Shifting the density of four strictly correlated dipoles on 10 sites of a triangular lattice

A finite lattice model has four dipoles, at most one per site. Along two unit vectors at 60°, the sites are A (2,0), B (1,1), C (2,1), D (3,1), E (1,2), F (2,2), G (3,2), H (0,3), J (1,3), K (2,3):

   A
  B C D
   E F G
  H J K

The dipolar pair energy 216/r³ is rounded to w = 216, 42, 27, 12, 8 at squared distances r² = 1, 3, 4, 7, 9. For 0 ≤ x ≤ 0.7 the mean occupations are ρ = A 0.35, B x, C 0.3, D 0.7 − x, E 0.75 − x, F 0.6, G 0.35, H 0.6, J 0.35, K x. A plan is a mixture of configurations (lists of occupied sites) with these means, and V(x) is the least mean repulsion of any plan.

The pair energies are
    B   C   D   E   F   G   H   J   K
A 216 216  42  42  27  12  12  12   8
B     216  27 216  42  12  42  27  12
C         216 216 216  42  27  42  27
D              42 216 216  12  27  42
E                 216  27 216 216  42
F                     216  42 216 216
G                          12  42 216
H                             216  27
J                                 216

Lower bounds. For a potential u on the sites, let c be the least of repulsion minus summed u over the 210 configurations. Averaging over a plan gives V(x) ≥ c + Σ u_i ρ_i(x), a line of slope u_B + u_K − u_D − u_E. Each u below is optimal at the stated x, and a configuration that attains c is in brackets.
1. At x = 0, u = (0, 30, 249, 234, 393, 408, 189, 159, 204, 41) has c = 585 − 1035 = −450 (ADEF) and Σuρ = 1011 − 556x, so V ≥ 561 − 556x.
2. At x = 0.7, u = (129, 178, 189, 0, 208, 219, 129, 103, 292, 288) has c = 321 − 728 = −407 (ABGJ) and Σuρ = 598.4 + 258x, so V ≥ 191.4 + 258x.
3. Lines 1 and 2 cross at x ≈ 0.45, where u = (0, 49, 223, 49, 242, 356, 34, 49, 197, 49) has c = 218 − 340 = −122 (ADEK) and Σuρ = 606.55 − 193x, so V ≥ 484.55 − 193x.
4. Lines 1 and 3 cross at x ≈ 0.21, where u = (0, 30, 234, 189, 393, 522, 159, 174, 333, 159) has c = 381 − 915 = −534 (ADEJ) and Σuρ = 1087.05 − 393x, so V ≥ 553.05 − 393x.
5. Lines 1 and 4 cross at x ≈ 0.05, where u = (0, 30, 245, 230, 393, 408, 189, 163, 208, 45) has c = 381 − 831 = −450 (ADEJ) and Σuρ = 1010.8 − 548x, so V ≥ 560.8 − 548x.
6. Lines 3 and 4 cross at x ≈ 0.34, where u = (0, 60, 234, 163, 393, 496, 148, 163, 311, 163) has c = 218 − 719 = −501 (ADEK) and Σuρ = 1035.1 − 333x, so V ≥ 534.1 − 333x.
7. Lines 4 and 6 cross at x ≈ 0.32, where u = (0, 41, 234, 178, 393, 511, 148, 163, 322, 159) has c = 381 − 893 = −512 (ADEJ) and Σuρ = 1058.45 − 371x, so V ≥ 546.45 − 371x.
8. Lines 3 and 6 cross at x ≈ 0.35, where u = (0, 60, 234, 60, 264, 367, 45, 60, 208, 60) has c = 218 − 384 = −166 (ADEK) and Σuρ = 654.95 − 204x, so V ≥ 488.95 − 204x.

Upper bounds. At both ends, and wherever the highest line changes, a plan attains it:
x = 0: 0.3 DEFH + 0.25 ADFH + 0.25 CEGJ + 0.05 ADEF + 0.05 ADEJ + 0.05 CEGH + 0.05 DEGJ costs 0.3·744 + 0.25·351 + 0.25·585 + 0.05·585 + 0.05·381 + 0.05·540 + 0.05·570 = 561.
Lines 1 and 5, x = 0.2/8 = 0.025: 0.3 DEFH + 0.275 CEGJ + 0.25 ADFH + 0.05 ADEJ + 0.025 ADEK + 0.025 AEFG + 0.025 BDFH + 0.025 CEGH + 0.025 DEGJ costs 0.3·744 + 0.275·585 + 0.25·351 + 0.05·381 + 0.025·218 + 0.025·540 + 0.025·381 + 0.025·540 + 0.025·570 = 547.1.
Lines 5 and 4, x = 7.75/155 = 0.05: 0.3 CEGJ + 0.25 ADFH + 0.25 DEFH + 0.05 ADEJ + 0.05 AEFG + 0.05 BDFH + 0.05 DEHK costs 0.3·585 + 0.25·351 + 0.25·744 + 0.05·381 + 0.05·540 + 0.05·381 + 0.05·381 = 533.4.
Lines 4 and 7, x = 6.6/22 = 0.3: 0.3 BDFH + 0.25 AEGJ + 0.25 CFHK + 0.05 ADEJ + 0.05 AEFG + 0.05 CEGJ + 0.05 DEHK costs 0.3·381 + 0.25·351 + 0.25·555 + 0.05·381 + 0.05·540 + 0.05·585 + 0.05·381 = 435.15.
Lines 7 and 6, x = 12.35/38 = 0.325: 0.325 BDFH + 0.3 AEGJ + 0.25 CFHK + 0.05 CEGJ + 0.025 ADEK + 0.025 AEFK + 0.025 DEHK costs 0.325·381 + 0.3·351 + 0.25·555 + 0.05·585 + 0.025·218 + 0.025·551 + 0.025·381 = 425.875.
Lines 6 and 8, x = 45.15/129 = 0.35: 0.3 AEGJ + 0.3 BDFH + 0.25 CFHK + 0.05 ADEK + 0.05 BFHK + 0.05 CEGJ costs 0.3·351 + 0.3·381 + 0.25·555 + 0.05·218 + 0.05·381 + 0.05·585 = 417.55.
Lines 8 and 3, x = 4.4/11 = 0.4: 0.3 AEGJ + 0.25 BDFH + 0.25 CFHK + 0.1 BFHK + 0.05 ADEK + 0.05 BCGJ costs 0.3·351 + 0.25·381 + 0.25·555 + 0.1·381 + 0.05·218 + 0.05·381 = 407.35.
Lines 3 and 2, x = 293.15/451 = 0.65: 0.35 BFHK + 0.3 BCGJ + 0.25 AFHK + 0.05 ADEK + 0.05 AEGJ costs 0.35·381 + 0.3·381 + 0.25·332 + 0.05·218 + 0.05·351 = 359.1.
x = 0.7: 0.35 BFHK + 0.25 AFHK + 0.25 BCGJ + 0.05 ABGJ + 0.05 AEGK + 0.05 BCJK costs 0.35·381 + 0.25·332 + 0.25·381 + 0.05·321 + 0.05·347 + 0.05·540 = 372.
Mixing neighbouring plans attains it in between, so V is exact throughout. Its greatest sag below its end-to-end chord is 48.95, and relative to that the largest gap was 181% with 2 lines, 54% with 3, 3.3% with 4 or 5 and 1.0% with 6 or 7.

At a kink two potentials are optimal, so their difference stops a combination of counts n from fluctuating:
x | slope | in every optimal plan
0.025 | −556 → −548 | n(HJK) − n(CD) = 0
0.05 | −548 → −393 | 125n(J) + 114n(FK) + 11n(H) − 11n(C) − 30n(G) − 41n(D) = 84, and also n(DG) = 1
0.3 | −393 → −371 | 2n(B) + n(ACEK) = 2
0.325 | −371 → −333 | 19n(B) + 4n(K) − 11n(J) − 15n(DF) = −11, and also n(BGK) = 1
0.35 | −333 → −204 | 103n(ABC) − 26n(EF) = 77
0.4 | −204 → −193 | n(A) − n(E) = 0
0.65 | −193 → 258 | 273n(K) + 163n(AB) + 129n(GJ) + 88n(H) − 15n(D) − 103n(F) = 421, and also n(AB) = 1
For any bias b between −193 and 258, V(x) − bx is least at x = 0.65.